Free energy of the spin-½ Heisenberg ferromagnet on the martini lattice with two types of bond at T = 3

The infinite martini lattice has sites A, B, C and D in each cell (x,y). With a bare letter meaning cell 0, the bonds of type 1 are the translates of A–B, A–C, A–D(0,−1), B–C and B–D(−1,0); those of type 2 are the translates of C–D. Each site has Pauli matrices σ = (X, Y, Z), and H is the sum of −σᵢ·σⱼ over bonds of type 1 and −(1/2) σᵢ·σⱼ over bonds of type 2. Bound f = −T ln tr e^(−H/T) per site.

Bounds are rounded outwards (lower ones down, upper ones up). Gaps and their scale Δ come from the printed numbers, and Δ is rounded up.

Cover the lattice with copies of a tile of N sites. The product of their Gibbs states gives Nf ≤ −T ln tr e^(−H_tile/T) + ⟨cut bonds⟩ (Gibbs–Bogoliubov).

The tile 1 = D(−1,0), 2 = A, 3 = B, 4 = C has these levels.
total spin 0: 2, 6
total spin 1: −2, 2, 4
total spin 2: −4
The trace is 5e^(4/3) + 3e^(2/3) + 4e^(−2/3) + 3e^(−4/3) + e^(−2) ≈ 27.79, and the cut bonds average zero, so f ≤ −2.4935.

These are the bounds from the tiles found to keep the most squared coupling, with times that leave out that search.
N | bonds kept | f ≤ | time
4 | 4 of 6 | −2.4935 | 0.01 s
8 | 9 of 12 | −2.5364 | 0.02 s
12 | 14 of 18 | −2.5506 | 1 s

Now order the sites by y, then x, then letter. Give each a shield, a few earlier sites, and let h be its bonds to earlier sites. By strong subadditivity, f is at least the mean over sites of ⟨h⟩ − T[S(site and shield) − S(shield)]. Each term alone is at least −T ln λmax(R), where R is e^(−h/T) traced over the site.
A has the earlier neighbour D(0,−1), and R = 2.277. Its shield then grows by D(−1,0), D(1,−1), D(2,−1), D(3,−1), D(−2,0).
B has the earlier neighbours A, D(−1,0), and R has eigenvalues 2.000, 2.773 (×3). Its shield then grows by D(1,−1), D(2,−1), D(3,−1), D(−2,0).
C has the earlier neighbours B, A, and R has eigenvalues 2.000, 2.773 (×3). Its shield then grows by D(1,−1), D(−1,0), D(2,−1), D(3,−1).
D has the earlier neighbour C, and R = 2.075. Its shield then grows by D(1,−1), D(−1,0), D(2,−1), D(3,−1), D(−2,0).
So −(3/4) ln(2.277 × 2.773 × 2.773 × 2.075) gives f ≥ −2.70. The Markov entropy decomposition instead minimizes that mean over density matrices that agree wherever their images under H's symmetries overlap, with shields grown to k sites. Its gap to the best tiling's f ≤ −2.5506 is given relative to Δ = 0.539, the most that the best lower bound lets f lie below −T ln 2.
k | unknown averages | f ≥ | gap/Δ | time
1 | 5 | −2.6780 | 24% | 0.2 s
2 | 7 | −2.6224 | 13% | 0.1 s
3 | 28 | −2.6213 | 13% | 0.2 s
4 | 89 | −2.6176 | 12% | 0.3 s
5 | 334 | −2.6176 | 12% | 2 s
6 | 1216 | −2.6176 | 12% | 16 s

These are some uncertified averages in the density matrices that attain those bounds, with a dash where none of them holds the sites.
average | k = 1 | k = 2 | k = 6
⟨XX⟩ on A, B | 0.271 | 0.246 | 0.245
⟨XX⟩ on A, C | 0.257 | 0.252 | 0.249
⟨XX⟩ on A, D(0,−1) | 0.259 | 0.221 | 0.215
⟨XX⟩ on C, D | 0.138 | 0.139 | 0.138
⟨ZZ⟩ on A, D(−1,0) | 0.332 | 0.096 | 0.085
⟨ZZ⟩ on D(0,−1), D(−1,0) | – | 0.061 | 0.024
⟨ZZ⟩ on C, D(1,−1) | – | 0.211 | 0.005

For comparison, the high-temperature series −T ln 2 − (63/32)T⁻¹ + (17/32)T⁻² + (849/256)T⁻³ is no bound. It is set beside the bounds on f here.
T | k = 4 ≥ | tiles ≤ | series
12 | −8.477 | −8.459 | −8.476
6 | −4.463 | −4.428 | −4.457
3 | −2.618 | −2.550 | −2.554
3/2 | −1.856 | −1.743 | −1.133
3/4 | −1.563 | −1.409 | 5.661